Weighted clusters for a compass-type model on the Union Jack lattice, K = (−1, −1)

Spins 1/2 with Pauli matrices σ = (X, Y, Z) sit on the infinite Union Jack lattice (the dual of the tiling 4.8²). Its 2D cell has four sites (A1, A2, B1, B2), and A2(−1,0) is A2 shifted by (−1,0) cells. Each cell's twelve bonds form two symmetry classes:
class 1, K₁ = −1: x-bonds A1–A2, A1–A2(−1,0), A1–A2(0,−1), A1–A2(−1,−1) (making a connected net)
class 2, K₂ = −1: y-bonds A1–B1, A1–B1(0,−1), A1–B2, A1–B2(−1,0); z-bonds A2–B1, A2–B1(1,0), A2–B2, A2–B2(0,1) (making a connected net)
H = Σ K σᵞᵢσᵞⱼ counts each bond once. Here γ is the bond's own axis. Bound the ground-state energy per site, e.

Bounds are rounded outwards (lower ones down, upper ones up), and a tiny safety margin can shift even round values. Gaps and percentages come from the printed numbers.

Let k₁, k₂ be the means of ⟨σᵞσᵞ⟩ over each class. Then e = −k₁ − 2k₂. A symmetry that permutes the bonds' axes permutes X, Y and Z with them, by a rotation that includes time reversal if the permutation is odd. A site's half of its bonds splits by axis into anticommuting sums, with norms (2, 2) at A1 and (1, 1) at B1. Their squares add, so e ≥ −(1/2)√(2² + 2²) − (1/2)√(1² + 1²) ≥ −2.1214.

Any state bounds e from above. These repeat a unit along the given cell vectors, perhaps with commuting or disjoint gates on top, so that interval arithmetic can evaluate them on the infinite lattice.
optimized unit | repeated by | e ≤
four unentangled spins | (1,0) (0,1) | −1.5 + 10⁻⁶
four spins with 12 commuting gates exp(−iθSᶻSᶻ), one a bond, in local axes | (1,0) (0,1) | −1.5573
one 16-site cluster | (2,0) (0,2) | −1.5462
one 16-site cluster joined by three 4-site gates | (2,0) (0,2) | −1.5625

For Anderson's cluster bound, spread one cell's total couplings, −4 for k₁ and −8 for k₂, over the matching terms in a cluster, to make an operator W. Averaged over its symmetry copies, ⟨W⟩ = 4e in the ground state, so e ≥ λ/4 for its lowest eigenvalue λ. The weights can be tuned, and other terms added with weights that cancel over equivalent places, since neither changes that average. These are six of 50 clusters tried with tuned weights, each the best trade-off of bound and simplicity in its size range, except IV, picked as a weaker contrast:
I, a class-1 bond with two of its twelve neighbours: A1, A2, B1, B2
II, B1 with its four neighbours and two further sites: B1, A1, A1(0,1), A2, A2(−1,0), B2, B2(−1,0)
III, A1 with its eight neighbours: A1, B1, B2, B1(0,−1), B2(−1,0), A2, A2(−1,0), A2(0,−1), A2(−1,−1)
IV, B1 with its four neighbours and four further sites: B1, A1, A2, A1(0,1), A2(−1,0), B2, B2(−1,0), B2(0,1), B2(−1,1)
V, a triangle with seven of its eleven neighbours and one further site: A1, A2, B1, B2, A1(0,1), A2(−1,0), B2(−1,1), A1(1,0), A2(0,−1), B2(−1,0), B2(0,1)
VI, A1 with its eight neighbours and four further sites: A1, B1, B2, B1(0,−1), B2(−1,0), A2, A2(−1,0), A2(0,−1), A2(−1,−1), A1(1,0), A1(−1,0), A1(0,1), A1(0,−1)

The table has certified lower bounds on e, with the number of free weights in brackets. The gap is from a row's best bound to the best trial state's energy, relative to that energy's magnitude, 1.5625.
cluster | sites | bonds by class | equal weights | tuned weights | added pair terms | added four-site terms | gap | seconds
I | 4 | 1+4 | −1.7321 | none free | none free | none free | 11% | <0.1
II | 7 | 4+8 | −1.7124 | −1.6894 (5) | −1.6863 (23) | not run | 7.9% | 0.3
III | 9 | 4+12 | −1.7502 | −1.6474 (1) | −1.6463 (5) | −1.6454 (11) | 5.3% | 0.4
IV | 9 | 4+12 | −1.6656 | −1.6651 (1) | −1.6651 (3) | −1.6637 (5) | 6.5% | 0.2
V | 11 | 7+14 | −1.6695 | −1.6276 (10) | −1.6244 (57) | not run | 4.0% | 6
VI | 13 | 12+16 | −1.6466 | −1.6242 (3) | −1.6122 (21) | not run | 3.2% | 8
On VI, tuned weights close 27% of the gap from −1.6466 and added pair terms 14%.

Number the sites of V from 1 to 11. Each row's terms share its weight evenly.
for | terms | equal weight | mean in a ground state of that W | tuned weight
k₁ | 1–2 | −4/7 | 0.567 | −1
k₁ | 1–6, 2–5 | −8/7 | 0.447 | −1.5
k₁ | 1–9, 2–8 | −8/7 | 0.674 | −0.9
k₁ | 5–6 | −4/7 | 0.381 | −0.6
k₁ | 8–9 | −4/7 | 0.810 | 0
k₂ | 1–3, 2–3 | −8/7 | 0.504 | −1.8
k₂ | 1–4, 2–4 | −8/7 | 0.517 | −1.7
k₂ | 1–10, 2–11 | −8/7 | 0.507 | −0.9
k₂ | 3–5, 3–6 | −8/7 | 0.598 | −1.4
k₂ | 4–8, 4–9 | −8/7 | 0.403 | −0.9
k₂ | 5–7, 6–7 | −8/7 | 0.632 | −0.6
k₂ | 5–11, 6–10 | −8/7 | 0.682 | −0.7
Equal weights let k₂ be 0.403 on 4–8 but 0.682 on the equivalent 5–11. Tuning gives these two terms the weights −0.45 and −0.35, and both means become 0.549 in a mixture of the tuned W's lowest states. With these rounded weights, interval Cholesky factorization proves W ≥ −6.5128, so e ≥ −1.6282. The table's −1.6276 comes from a separate certificate, with the weights tuned to seven decimals.

The best lower bound is the table's entry for VI with added pair terms, whose certificate isn't printed. So −1.6122 ≤ e ≤ −1.5625, which is 0.0625 to 0.1122 below the unentangled state's −1.5. Diagonalizing 16 sites with periods (2,0) (0,2) gives an uncertified −1.5961.
uncertified mean | optimum of cluster VI | best trial state | difference × coefficient in e
k₁ | 0.5625 | 0.5359 | 0.0266
k₂ | 0.5248 | 0.5134 | 0.0228
The last column adds up to 0.0494, which differs from cluster VI's gap of 0.0497 owing to rounding.

Retuning cluster V, without added terms, at other values of K₂ gives these bounds, beside its uncertified means:
K₂ | e ≥ | k₁ | k₂
−1.75 | −2.5704 | 0.22 | 0.67
−1.5 | −2.2385 | 0.28 | 0.65
−1.25 | −1.9202 | 0.38 | 0.62
−0.75 | −1.3755 | 0.69 | 0.46
−0.5 | −1.1761 | 0.84 | 0.34
0 | −1.0001 | 1.00 | 0.00
Used as a trial state at another K₂, the original ground state has energy e + (2k₂)(K₂ + 1), which can't be below that row's bound. Since e ≤ −1.5625, K₂ = −0.5 gives k₂ ≥ (−1.1761 + 1.5625)/1 ≥ 0.386 and K₂ = −1.75 gives k₂ ≤ (−2.5704 + 1.5625)/(−1.5) ≤ 0.672.